Concavity between exact solutions for a cosine potential between two walls

(a) A particle on 0 < θ < π, with ψ = 0 at both ends, has H = −d²/dθ² + V with V = −1/8 − (9/4) cos θ − (1/8) cos 2θ (ħ²/2m = 1). E₀ is its lowest energy. Enclose E₀ using nearby potentials whose lowest states are known in closed form.
(b) As in (a), with V = −1/2 − (9/2) cos θ − (1/2) cos 2θ.

Bounds, including those on roots, are rounded outwards (lower ones down, upper ones up). Gaps and percentages come from the rounded numbers as printed.

(a) Writing ψ = f(θ) sin θ turns H into −∇² + V on f, where ∇²f = f″ + 2f′ cot θ, with weight sin²θ, and V gains the constant 1. With c = cos θ ∈ [−1, 1] and the constant 1 included, V = −c²/4 − 9c/4 + 1.

Let λ be the coefficient of c in V, here −9/4. The lowest level E(λ) is a minimum of linear functions, so it is concave. With φ = e^(c/2),
  Hφ = [(λ + 3/2)c + 3/4]φ
  H(cφ) = [(λ + 5/2)c² + 15c/4 − 1]φ
  H(c²φ) = [(λ + 7/2)c³ + 35c²/4 − 2c − 2]φ
At λ = −N − 3/2, H keeps polynomials of degree N in c, times φ. The N + 1 eigenfunctions so found have at most N nodes in 0 < θ < π, so they are the lowest.

N = 0, λ = −3/2: E = 3/4.

N = 1, λ = −5/2: the matrix [[3/4, −1], [−1, 15/4]] has the characteristic polynomial E² − 9E/2 + 29/16, with lowest root 9/4 − √13/2, between 0.4472 and 0.4473.

N = 2, λ = −7/2: the matrix [[3/4, −1, −2], [−2, 15/4, −2], [0, −1, 35/4]] has the characteristic polynomial E³ − 53E²/4 + 611E/16 − 103/64, with lowest root between 0.0427 and 0.0428.

The chord from N = 0 to 1 lies under the curve, so E₀ ≥ (1/4)(0.75) + (3/4)(0.4472) ≥ 0.5229. The chord from N = 2 to 1, continued, lies over it: E₀ ≤ (5/4)(0.4473) − (1/4)(0.0427) ≤ 0.5485.

A trial state does better. Take f = 1 + 3c/4 + c²/4, so that f′ = (−c/2 − 3/4) sin θ. Averaging over the normalized measure, ⟨cⁿ⁺²⟩/⟨cⁿ⟩ = (n + 1)/(n + 4) and odd moments vanish, so ⟨c²⟩ = 1/4, ⟨c⁴⟩ = 1/8 and ⟨c⁶⟩ = 5/64. Then
  norm = ⟨c⁴/16 + 3c³/8 + 17c²/16 + 3c/2 + 1⟩ = 1/128 + 17/64 + 1 = 163/128
  kinetic = ⟨−c⁴/4 − 3c³/4 − 5c²/16 + 3c/4 + 9/16⟩ = −1/32 − 5/64 + 9/16 = 29/64
  potential = ⟨−c⁶/64 − 15c⁵/64 − 67c⁴/64 − 153c³/64 − 41c²/16 − 3c/4 + 1⟩ = −5/4096 − 67/512 − 41/64 + 1 = 931/4096
and E₀ ≤ (29/64 + 931/4096)/(163/128) = 2787/5216 < 0.53432.

So 0.52290 ≤ E₀ ≤ 0.53432, a gap of 0.38% of the zero-point energy (3.03). Numerically (uncertified) E₀ ≈ 0.533777. On the same scale the lower bound misses it by 0.36%, and the upper bounds 0.54850 and 0.53432 by 0.49% and 0.018%.

(b) With c = cos θ ∈ [−1, 1] and the constant 1 included, V = −c² − 9c/2 + 1.

Let λ be the coefficient of c in V, here −9/2. With φ = e^c,
  Hφ = [(λ + 3)c]φ
  H(cφ) = [(λ + 5)c² + 3c − 2]φ
  H(c²φ) = [(λ + 7)c³ + 8c² − 4c − 2]φ
At λ = −2N − 3, H keeps polynomials of degree N in c, times φ.

N = 0, λ = −3: E = 0.

N = 1, λ = −5: the matrix [[0, −2], [−2, 3]] has the characteristic polynomial (E + 1)(E − 4), with lowest root −1.

N = 2, λ = −7: the matrix [[0, −2, −2], [−4, 3, −4], [0, −2, 8]] has the characteristic polynomial (E − 4)(E² − 7E − 20), with lowest root 7/2 − √129/2, between −2.179 and −2.1789.

The chord from N = 0 to 1 lies under the curve, so E₀ ≥ (3/4)(−1) ≥ −0.75. The chord from N = 2 to 1, continued, lies over it: E₀ ≤ (5/4)(−1) − (1/4)(−2.179) ≤ −0.7052.

A trial state does better. Take f = 1 + 3c/2 + c², so that f′ = (−2c − 3/2) sin θ. Averaging over the normalized measure, ⟨cⁿ⁺²⟩/⟨cⁿ⟩ = (n + 1)/(n + 4) and odd moments vanish, so ⟨c²⟩ = 1/4, ⟨c⁴⟩ = 1/8 and ⟨c⁶⟩ = 5/64. Then
  norm = ⟨c⁴ + 3c³ + 17c²/4 + 3c + 1⟩ = 1/8 + 17/16 + 1 = 35/16
  kinetic = ⟨−4c⁴ − 6c³ + 7c²/4 + 6c + 9/4⟩ = −1/2 + 7/16 + 9/4 = 35/16
  potential = ⟨−c⁶ − 15c⁵/2 − 67c⁴/4 − 153c³/8 − 41c²/4 − 3c/2 + 1⟩ = −5/64 − 67/32 − 41/16 + 1 = −239/64
and E₀ ≤ (35/16 − 239/64)/(35/16) = −99/140 < −0.7071.

So −0.7500 ≤ E₀ ≤ −0.7071, a gap of 0.90% of the zero-point energy (4.77). Numerically (uncertified) E₀ ≈ −0.72892. On the same scale the lower bound misses it by 0.44%, and the upper bounds −0.7052 and −0.7071 by 0.50% and 0.46%.